The two lowest ¹P° levels of O⁶⁺, with all forces screened at κ = 0.6

Two electrons move in continuous space around a fixed nucleus of charge 8. In atomic units,
H = p₁²/2 + p₂²/2 − 8exp(−0.6r₁)/r₁ − 8exp(−0.6r₂)/r₂ + exp(−0.6r₁₂)/r₁₂.
The ¹P° sector has L = 1, odd parity and symmetry in the positions of 1 and 2. Its continuum starts at E∞, the screened 1s energy of O⁷⁺. Enclose its lowest levels E₁ ≤ E₂, relative to the binding energies Bₖ = E∞ − Eₖ, taking the bound on E₃ from a homotopy.

Bounds and the final ranges are rounded outwards (lower ends down, upper ends up). Gaps and shortfalls come from the printed numbers, unless stated otherwise.

The start. Dropping exp(−0.6r₁₂)/r₁₂ leaves H(0), two electrons in −8exp(−0.6r)/r. Counting nodes in interval arithmetic gives −27.45772171 ≤ E∞ ≤ −27.45772170. Every other orbital lies above −4.2, and twice that exceeds E∞, so below E∞ one electron stays in 1s. Screening raises a level by between 0 and 4.8:
orbital | Coulomb | screened ≥ | Coulomb + 4.8
2p | −8.0000 | −3.9989 | −3.2000
3p | −3.5556 | −0.5075 | 1.2444
There is no 4p level below −0.007.
Adding E∞, the lowest ¹P° levels of H(0) are at least −31.4567 (1s2p), −27.9653 (1s3p) and −27.4648 (all the rest).

The homotopy. H(t) = H(0) + t exp(−0.6r₁₂)/r₁₂ increases with t, so E₃ ≥ −27.4648, which is H(0)'s bound, holds at t = 1 too, with no intermediate step.

Temple and Lehmann. Take the bound on E₃ as ρ = −27.4648. No level lies between E₂ and ρ, so (H − E₂)(H + 27.4648) ≥ 0. Any ψ with ⟨H⟩ < −27.4648 and variance σ² then gives E₂ ≥ ⟨H⟩ − σ²/(−27.4648 − ⟨H⟩). Temple's bound uses the second Rayleigh–Ritz function, and Lehmann's the function that maximizes the right-hand side, among
ψ = [w₂P(Ω) + w₁P(Ω − 2)] exp(−8r₁ − 2.3r₂) + w₂P(Ω − 2) exp(−12r₁ − 12r₂) + (1 ↔ 2),
where wⱼ = xⱼ + iyⱼ, and each P(n) is any polynomial of degree n in r₁, r₂, r₁₂ (absent for n < 0). The table gives the Ritz upper bound, that function's variance, the two lower bounds, and the gap from Lehmann to Ritz.
Ω | terms | Ritz | σ² | Temple | Lehmann | gap/B₂ | seconds
1 | 4 | −27.5356 | 0.484 | −34.4 | −30.5 | 13 | 0.07
2 | 12 | −27.6273 | 0.508 | −30.8 | −28.8 | 5.2 | 0.2
3 | 28 | −27.6702 | 0.177 | −28.54 | −27.87 | 0.89 | 0.4
4 | 55 | −27.6786 | 0.0622 | −27.97 | −27.710 | 0.14 | 0.9
5 | 96 | −27.6809 | 0.0210 | −27.779 | −27.6865 | 0.025 | 2
6 | 154 | −27.68147 | 0.00577 | −27.709 | −27.68230 | 0.0037 | 5
Interval arithmetic certifies −27.68230 ≤ E₂ ≤ −27.68147, and the upper bound gives the scale B₂ ≈ 0.2237.

A certificate of 9 terms:
ψ = (1 − 1.3r₂ + 0.13r₁₂ + 0.52r₂² − 0.087r₁₂² − 0.28r₂³ + 0.017r₁₂³) w₂ exp(−8r₁ − 2.3r₂) + (−0.98r₂ + 0.98r₁₂) w₂ exp(−12r₁ − 12r₂) + (1 ↔ 2)
has ⟨H⟩ ≈ −27.667 and σ² ≈ 0.0859. Subtracting 0.0859/0.2022 gives E₂ ≥ −28.10, which is 1.9 B₂ short of the upper bound. Refitting without each term in turn, with unrounded coefficients, multiplies the shortfall by 4.9, 4.1, 1.5, 1.7, 1.3, 3.4, 1.2, 1.1, 1.2. With so few terms the bound is still weaker than H(0)'s −27.9653.

Uncertified moments of three trial functions for E₂, where a cusp is the mean logarithmic slope of ψ at contact:
function | Ritz, Ω = 2 | Lehmann, Ω = 2 | Ritz, Ω = 6
⟨r₁⟩ = ⟨r₂⟩ | 1.139 | 1.116 | 1.358
⟨r₁₂⟩ | 2.098 | 2.053 | 2.535
⟨1/r₁₂⟩ | 0.6398 | 0.6336 | 0.5492
cusp in r₁ (Kato's value: −8) | −7.995 | −7.996 | −7.999

Level 1. The lower bound on E₂, rounded down, now serves as ρ = −27.69, with
ψ = [w₂P(Ω) + w₁P(Ω − 2)] exp(−8r₁ − 4.5r₂) + w₂P(Ω − 2) exp(−12r₁ − 12r₂) + (1 ↔ 2).
Ω | terms | Ritz | σ² | Temple | Lehmann | gap/B₁ | seconds
0 | 1 | −29.39 | 9.81 | −35.2 | −35.2 | 2.2 | 0.04
1 | 4 | −30.04 | 1.80 | −30.81 | −30.46 | 0.16 | 0.06
2 | 12 | −30.118 | 0.345 | −30.27 | −30.152 | 0.013 | 0.2
3 | 28 | −30.1248 | 0.0471 | −30.145 | −30.1293 | 0.0017 | 0.5
4 | 55 | −30.12530 | 0.00480 | −30.1273 | −30.12588 | 2.2e-4 | 0.9
5 | 96 | −30.125337 | 4.77e-4 | −30.12554 | −30.125406 | 2.6e-5 | 2
6 | 154 | −30.1253395 | 4.18e-5 | −30.125357 | −30.1253466 | 2.7e-6 | 5
At Ω = 2, by the unrounded values, Lehmann gives up about 0.0088 in ⟨H⟩ to cut σ² from 0.345 to 0.101. So −30.1253466 ≤ E₁ ≤ −30.1253395, and the upper bound gives the scale B₁ ≈ 2.668.

A certificate of 8 terms:
ψ = (1 + 1.1r₂ + 0.41r₁₂ − 0.46r₁r₂ + 0.49r₁r₁₂ − 0.41r₁₂² + 1.3r₂³ + 0.14r₁₂³) w₂ exp(−8r₁ − 4.5r₂) + (1 ↔ 2)
has ⟨H⟩ ≈ −30.1219 and σ² ≈ 0.0732. Subtracting 0.0732/2.4319 gives E₁ ≥ −30.152, which is 0.010 B₁ short of the upper bound. Refitted without each term in turn, the shortfall grows by factors of 66, 13, 4.2, 1.8, 2.0, 2.1, 7.5, 1.4.

What mattered for E₁. With the space at Ω = 5 restricted in one way at a time, the unrounded bounds lie this far from the unrounded Ritz value at Ω = 6, in units of B₁:
restriction | terms | Ritz above | Lehmann below
full space | 96 | 6.7e-7 | 2.5e-5
without exp(−12r₁ − 12r₂) | 76 | 3.0e-6 | 1.6e-4
no r₁₂ in P | 41 | 0.0022 | 0.075
even powers of r₁₂ in P | 60 | 3.7e-4 | 0.047
P linear in r₁₂ | 68 | 7.1e-5 | 0.0075
P quadratic in r₁₂ | 84 | 3.7e-6 | 5.4e-4
only the factor w₂ | 76 | 9.8e-7 | 2.7e-5

What follows. One unit of energy is about 27.211 eV, and the approximate values come from the lower ends. The last 2 columns show how far each lower bound falls short of the best upper one, divided by that level's scale.
k | Bₖ | ≈ Bₖ in eV | H(0) | Lehmann
1 | 2.6676177 to 2.6676249 | 72.6 | 0.50 | 2.7e-6
2 | 0.22374 to 0.22458 | 6.09 | 1.3 | 0.0037
Any third ¹P° level is bound by at most 0.0071.